Hydrogen in a spherical cavity with a harmonic potential: hypervirial bounds

In atomic units, H = −½∇² − 1/r + 0.03125r² acts in the 3D continuum region r < 4, with ψ = 0 at r = 4. Use moments of the density to locate E, the lowest level with ℓ = 3, and its force on the wall at r = R = 4, meaning −∂E/∂R at fixed potential. Levels are counted within that sector.

Bounds, including intermediate ones, are rounded outwards (lower ones down, upper ones up). Gaps come from the printed numbers.

With r = 4x and e = 32E, u = r × (radial function) obeys −u″ + Qu = eu, where Q = 12/x² − 8/x + 16x². Let ∫u² dx = 1 and w = u′(1)². For g(0) = 0, the commutator with g∂ + ∂g gives ⟨Dg⟩ = g(1)w, where Dg = ½g‴ + 2(e − Q)g′ − Q′g. So
  g = x: w = 2e + 8⟨1/x⟩ − 64⟨x²⟩
  g = x²: w = 4e⟨x⟩ − 24⟨1/x⟩ + 24 − 96⟨x³⟩
  g = x³: w = 6e⟨x²⟩ − 45 + 40⟨x⟩ − 128⟨x⁴⟩
  g = x⁴: w = 8e⟨x³⟩ − 60⟨x⟩ + 56⟨x²⟩ − 160⟨x⁵⟩
  g = x⁵: w = 10e⟨x⁴⟩ − 66⟨x²⟩ + 72⟨x³⟩ − 192⟨x⁶⟩
  g = x⁶: w = 12e⟨x⁵⟩ − 60⟨x³⟩ + 88⟨x⁴⟩ − 224⟨x⁷⟩
  g = x⁷: w = 14e⟨x⁶⟩ − 39⟨x⁴⟩ + 104⟨x⁵⟩ − 256⟨x⁸⟩
  g = x⁸: w = 16e⟨x⁷⟩ + 120⟨x⁶⟩ − 288⟨x⁹⟩
If Dg > 0 inside and g(1) ≤ 0, the two sides have opposite signs, so no level has that e. Dg is linear in e, so checking two energies excludes all between. The windows below are placed knowing the levels, from local-energy bounds.

The term 0.03125r² is at least 0. Removing the wall at r = 4 lowers every level, to the Coulomb level n = 3 + 1 = 4, so E ≥ −1²/(2·4²) = −0.03125. The search therefore starts at e = −1.

g = x − 2x² + x³ has g(1) = 0 and
  x·Dg = e(2x − 8x² + 6x³) + 56 − 93x + 40x² − 64x³ + 192x⁴ − 128x⁵.
At e = −1 that is 56 − 95x + 48x² − 70x³ + 192x⁴ − 128x⁵, whose coefficients of x^j(1 − x)^(5 − j) are 56, 185, 228, 64, 96, 3.
At e = 21 that is 56 − 51x − 128x² + 62x³ + 192x⁴ − 128x⁵, which stays above 1.6 on 0 < x < 1, coming closest near x = 0.83.
This excludes −1 ≤ e ≤ 21.

g = x − 4x³ + 3x⁴ has g(1) = 0 and
  x·Dg = e(2x − 24x³ + 24x⁴) + 8 + 180x − 340x² + 104x³ + 512x⁵ − 480x⁶.
At e = 21 that is 8 + 222x − 340x² − 400x³ + 504x⁴ + 512x⁵ − 480x⁶, which stays above 7.9 on 0 < x < 1, coming closest near x = 0.
At e = 27 that is 8 + 234x − 340x² − 544x³ + 648x⁴ + 512x⁵ − 480x⁶, which stays above 3.5 on 0 < x < 1, coming closest near x = 0.72.
This excludes 21 ≤ e ≤ 27.

g = x − 8x² + 29x³ − 50x⁴ + 39x⁵ − 11x⁶ has g(1) = 0 and
  x·Dg = e(2x − 32x² + 174x³ − 400x⁴ + 390x⁵ − 132x⁶) + 200 − 1497x + 4160x² − 5438x³ + 4236x⁴ − 4680x⁵ + 8000x⁶ − 7488x⁷ + 2464x⁸.
At e = 27 that is 200 − 1443x + 3296x² − 740x³ − 6564x⁴ + 5850x⁵ + 4436x⁶ − 7488x⁷ + 2464x⁸, which stays above 2.1 on 0 < x < 1, coming closest near x = 0.41.
At e = 35 that is 200 − 1427x + 3040x² + 652x³ − 9764x⁴ + 8970x⁵ + 3380x⁶ − 7488x⁷ + 2464x⁸, which stays above 0.096 on 0 < x < 1, coming closest near x = 0.66.
This excludes 27 ≤ e ≤ 35.

g = 5x − 72x² + 440x³ − 1434x⁴ + 2635x⁵ − 2720x⁶ + 1468x⁷ − 322x⁸ has g(1) = 0 and
  x·Dg = e(10x − 288x² + 2640x³ − 11472x⁴ + 26350x⁵ − 32640x⁶ + 20552x⁷ − 5152x⁸) + 1768 − 21528x + 103640x² − 254534x³ + 359832x⁴ − 352932x⁵ + 382112x⁶ − 544560x⁷ + 609280x⁸ − 375808x⁹ + 92736x¹⁰.
At e = 61 that is 1768 − 20918x + 86072x² − 93494x³ − 339960x⁴ + 1254418x⁵ − 1608928x⁶ + 709112x⁷ + 295008x⁸ − 375808x⁹ + 92736x¹⁰, which stays above 2.5 on 0 < x < 1, coming closest near x = 0.52.
At e = 65 that is 1768 − 20878x + 84920x² − 82934x³ − 385848x⁴ + 1359818x⁵ − 1739488x⁶ + 791320x⁷ + 274400x⁸ − 375808x⁹ + 92736x¹⁰, which stays above 2.1 on 0 < x < 1, coming closest near x = 0.49.
This excludes 61 ≤ e ≤ 65.

Local-energy bounds show that the lowest level is the only one between e = 35 and 61, with the next Δ ≈ 55.9 higher. For each degree of g, linear programs extend chains of excluded windows inwards from those two values until the steps become small, each aimed part of the way to the known level and checked exactly. On what is left, any g with g(1) = 1 puts w between the extremes of Dg.
degree | new windows | e ≥ | e ≤ | gap/Δ | w ≥ | w ≤ | seconds
4 | 0 | 35 | 61 | 0.47 | 51 | 109 | 0.06
6 | 3 | 38 | 61 | 0.41 | 58 | 109 | 0.1
8 | 11 | 42.1 | 46.2 | 0.073 | 67.4 | 76.2 | 0.3
10 | 11 | 43.78 | 44.33 | 0.0098 | 71.0 | 72.2 | 0.4
12 | 11 | 43.969 | 44.021 | 9.3e-4 | 71.41 | 71.53 | 0.6
14 | 12 | 43.9983 | 44.0024 | 7.3e-5 | 71.4750 | 71.4835 | 0.8
The best of these give 1.37494 ≤ E ≤ 1.37508, and the force w/(2R³) = w/128 lies between 0.558398 and 0.558465.

The eigenfunction has e ≈ 44.00, ⟨1/x⟩ ≈ 1.581, ⟨x⟩ ≈ 0.6622 and ⟨x²⟩ ≈ 0.4558 (uncertified), so the first relation reads w ≈ 88.00 + 12.65 − 29.17 ≈ 71.5.